Hydrogen in a hard sphere with an axial octupole

In atomic units and without spin, H = ½p² − 1/r + 0.002(2z³ − 3x²z − 3y²z) in the continuum ball r < 6, with ψ = 0 at its wall. Enclose E, the lowest level with L_z = 0. Levels are counted within that sector.

Bounds are rounded outwards (lower ones and floors down, upper ones up). Gaps come from the printed numbers.

Split off U = 0.002(2z³ − 3x²z − 3y²z), which is at least −0.864 in the ball. The rest separates, and local energies bound its first levels:
level | orbital | at least | with U = −0.864
1 | 1s | −0.4993 | −1.3633
2 | 2p | −0.0556 | −0.9196
3 | 2s | 0.0127 | −0.8513
4 | 3d | 0.1803 | −0.6837
5 | 4f | 0.4215 | −0.4425
6 | 3p | 0.4215 | −0.4425
7 | 3s | 0.6317 | −0.2323
8 | 5g | 0.6875 | −0.1765
9 | 4d | 0.8020 | −0.0620
10 | 6h | 0.9829 | 0.1189

Try f = (6 − r)Y(0, 0), where Y(ℓ, m) are normalized spherical harmonics with Condon–Shortley signs.
  (2z³ − 3x²z − 3y²z)Y(0, 0) = r³[(2√7/7)Y(3, 0)], and ⟨r³⟩ = 270/7.
With ⟨½p²⟩ = 5/36 and ⟨1/r⟩ = 5/12, E ≤ 5/36 − 5/12 ≤ −0.2777, and the variance is 0.09134. Temple's bound E ≥ ⟨H⟩ − variance/(ρ − ⟨H⟩) needs a floor ρ under level 2 but above ⟨H⟩, and −0.9196 is too low.

To raise it, replace U by sU − 0.864(1 − s), so that every level rises with s. A floor ρ for one level then stays valid at larger s. There, each negative root of (H − ρ)v = μ(H − ρ)²v in a basis gives a floor ρ + 1/μ for one of the levels below (Lehmann). With 105 polynomials, and each s chosen beforehand from their Ritz values:
s | floor used | new floors, from level 1 | seconds, given the matrices
0.2 | 0.1189 for level 10 | −1.1905, −0.7477, −0.6794, −0.5119, −0.2712, −0.2702, −0.0591, −0.0033, 0.1093 | 0.008
0.3 | 0.1093 for level 9 | −1.1042, −0.6625, −0.5941, −0.4267, −0.1867, −0.1843, 0.0278, 0.0835 | 0.005
0.35 | 0.0835 for level 8 | −1.0610, −0.6201, −0.5516, −0.3843, −0.1447, −0.1414, 0.0713 | 0.005
0.55 | 0.0713 for level 7 | −0.8883, −0.4517, −0.3828, −0.2158, 0.0219, 0.0295 | 0.005
0.8 | 0.0219 for level 5 | −0.6725, −0.2444, −0.1744, −0.0074 | 0.005
0.95 | −0.0074 for level 4 | −0.5430, −0.1219, −0.0509 | 0.005
1 | −0.0509 for level 3 | −0.4999, −0.0815 | 0.005
With ρ = −0.0815 as the floor for level 2, the single function f gives about −0.27778 − 0.09134/0.1963, so E ≥ −0.75. Three orthogonal functions, each normalized, do better:
function | row of H | row of H² | coefficient
(6 − r)Y(0, 0) | −0.2778, 0.2205, 0.0804 | 0.1685, −0.1139, 0.0399 | 10
(6 − r)(r − 3)Y(0, 0) | 0.2205, 0, 0.1064 | −0.1139, 0.3056, 0.1263 | −1
r³(6 − r)Y(3, 0) | 0.0804, 0.1064, 0.5347 | 0.0399, 0.1263, 0.6613 | −1
That mixture has ⟨H⟩ ≈ −33.0505/102 ≈ −0.3240, ⟨H²⟩ ≈ 19.5495/102 ≈ 0.1917 and variance 0.0867, so −0.69 ≤ E ≤ −0.32.

Lehmann's lower bound is Temple's for the best mixture. Here it and Ritz's upper bound use polynomials in r, x, y and z that vanish at the wall, and Δ ≈ 0.418 is the distance to level 2.
degree | functions | Lehmann from −0.0815 | Ritz | gap/Δ | seconds, given the matrices
1 | 1 | −0.75 | −0.27 | 1.1 | 0.004
2 | 3 | −0.70 | −0.39 | 0.74 | 0.003
3 | 6 | −0.68 | −0.47 | 0.50 | 0.003
4 | 10 | −0.570 | −0.495 | 0.18 | 0.004
5 | 15 | −0.5088 | −0.4993 | 0.023 | 0.004
7 | 28 | −0.499857 | −0.499808 | 1.2e-4 | 0.004
9 | 45 | −0.49981025 | −0.49981008 | 4.1e-7 | 0.005
The first floor, −0.9196, is below E itself.

The best function has ⟨2z³ − 3x²z − 3y²z⟩ ≈ −0.554 (f has 0), and its largest weights are 0.99939 on Y(0, 0), 6.0e-4 on Y(3, 0), 5.3e-6 on Y(2, 0), 1.9e-6 on Y(4, 0) and 1.8e-6 on Y(6, 0) (uncertified).

Scaling the applied field:
factor | steps in s | level 2's floor before | after | lower | upper
0.1 | 1 | −0.1420 | −0.0816 | −0.499283 | −0.499282
0.3 | 2 | −0.3148 | −0.0577 | −0.499324 | −0.499323
0.7 | 4 | −0.6604 | −0.0676 | −0.499534 | −0.499533
1 | 7 | −0.9196 | −0.0815 | −0.499811 | −0.499810
1.3 | 7 | −1.1788 | −0.2049 | −0.500204 | −0.500203